Ground-state bootstrap of two coupled Kerr oscillators

Bosonic modes a and b have, with no cut-off on the number of quanta,
  H = a†²a² + b†²b² + 0.25(a†b + b†a) + (a†b† + ab).
Bound its lowest eigenvalue E₀ on both sides.

Bounds, including derived ones, are rounded outwards (lower ones down, upper ones up). Widths and growth factors come from the printed numbers, and keep two significant digits.

Means are taken in a ground state, averaged over (a, b) → (−a, −b), (a, b) → (b, a) and complex conjugation, so they are real. The equations of motion are
  [a, H] = 2a†a² + b† + 0.25b
  [b, H] = 2b†b² + a† + 0.25a
Stationarity, ⟨[O, H]⟩ = 0, gives
  O = a²: 4⟨a†a³⟩ + 2⟨a²⟩ + 0.5⟨ab⟩ + 2⟨b†a⟩ = 0
  O = ab: 2⟨a†a²b⟩ + 2⟨b†ab²⟩ + 0.25⟨a²⟩ + ⟨a†a⟩ + 0.25⟨b²⟩ + ⟨b†b⟩ + 1 = 0
No operator lowers the ground energy, so ⟨O†[H, O]⟩ ≥ 0:
  O = a: −2⟨a†²a²⟩ − ⟨ab⟩ − 0.25⟨b†a⟩ ≥ 0
  O = a†: 2⟨a†²a²⟩ + 4⟨a†a⟩ + ⟨ab⟩ + 0.25⟨b†a⟩ ≥ 0
  O = a†a: −⟨ab⟩ − 0.25⟨b†a⟩ ≥ 0
  O = a†b: 2⟨a†²b†a²b⟩ − 2⟨a†b†²ab²⟩ − ⟨a†a²b⟩ − 0.25⟨a†b†a²⟩ + 4⟨a†b†ab⟩ + ⟨b†ab²⟩ + 0.25⟨b†²ab⟩ − 2⟨b†²b²⟩ − 2⟨ab⟩ − 0.25⟨b†a⟩ ≥ 0

For a short certificate, H equals −1.9 + v†Gv, where the positive pivots of G's Gaussian elimination show that it is a sum of squares:
  v = (b², ab, a², b†b, a†b, a†a, 1), G = [0.58, 0.1, 0, 0, 0.22, 0, 0; 0.1, 0.64, −0.083, −0.22, 0.16, 0, 1; 0, −0.083, 0.29, −0.16, 0, 0, 0; 0, −0.22, −0.16, 0.42, −0.1, −0.38, −0.27; 0.22, 0.16, 0, −0.1, 0.12, 0.083, 0.167; 0, 0, 0, −0.38, 0.083, 0.71, −0.355; 0, 1, 0, −0.27, 0.167, −0.355, 1.9], pivots ≈ 0.58, 0.62, 0.28, 0.21, 0.0018, 0.033, 0.024
So E₀ ≥ −1.9.

By themselves, squares O†O with O above degree 2 add nothing, since their leading terms can't cancel. They count in the rows that impose both ⟨O†O⟩ ≥ 0 and ⟨O†[H, O]⟩ ≥ 0. The table has the least and greatest ⟨H⟩ that the constraints allow, for all O up to a degree, from exactly checked semidefinite duals. The width between them is relative to 0.803, the best upper bound's gain over the best coherent state, whose energy is about −0.781.

constraints | free moments | lower | upper | width | seconds
squares only | 15 | −1.5935 | none | — | 0.03
both, degree 2 | 21 | −1.5935 | −0.716 | 1.1 | 0.06
both, degree 3 | 44 | −1.5862 | −1.377 | 0.26 | 0.2
both, degree 4 | 78 | −1.584006795 | −1.5786 | 0.0067 | 1
both, degree 5 | 125 | −1.584006795 | −1.584006794 | 1.2×10⁻⁹ | 9

A trial state with 30 oscillator states a mode gives E₀ ≤ −1.584006794. With constraints left out at degree 4, and a looser tolerance that alone can cost up to 9×10⁻⁹, each bound's distance from the opposite end of the best interval, [−1.584006795, −1.584006794], grows by the factor in brackets:

restriction | lower | upper
O above degree 2 only annihilates | −1.5888 (×4.8×10⁶) | −1.104 (×89)
O above degree 2 has at most one creation operator | −1.5840082 (×1400) | −1.386 (×37)
no O above degree 2 mixes modes | −1.5879 (×3.9×10⁶) | −1.009 (×110)
⟨O†[H, O]⟩ ≥ 0 only to degree 3, stationarity kept | −1.584006797 (×3.0) | −1.5786 (×1.0)
⟨O†O⟩ only to degree 3 | −1.584039 (×32000) | −1.448 (×25)

With ⟨H⟩ at most the trial state's energy, the constraints bound other means, beside uncertified values.

mean of | certified at degree 4 | an optimum with squares only
a†a | [0.88999, 0.89000] | 0.90
a†²a² | [0.30952, 0.30953] | 0.31
a†² + a² | [0.52576, 0.52577] | 0.54
a†b + b†a | [−0.66690, −0.66688] | −0.73
a†b† + ab | [−2.03634, −2.03633] | −2.03
a†b†ab | [1.14185, 1.14186] | 1.14

The best coherent state, rounded to a = −0.8 and b = 0.8, gives E₀ ≤ −0.780. On the Fock states |0, 0⟩, |0, 2⟩, |1, 1⟩, |2, 0⟩, |2, 2⟩,
  H = [0, 0, 1, 0, 0; 0, 2, 0.25√2, 0, 0; 1, 0.25√2, 0, 0.25√2, 2; 0, 0, 0.25√2, 2, 0; 0, 0, 2, 0, 4],
and the vector (−0.68, −0.1, 1, −0.1, −0.37) gives E₀ ≤ −1.47. The ratio ⟨a†²a²⟩/⟨a†a⟩² is in [0.3907, 0.3908], so the number distribution is narrower than Poisson's. The covariance of a†a and b†b is positive, in [0.34975, 0.34978].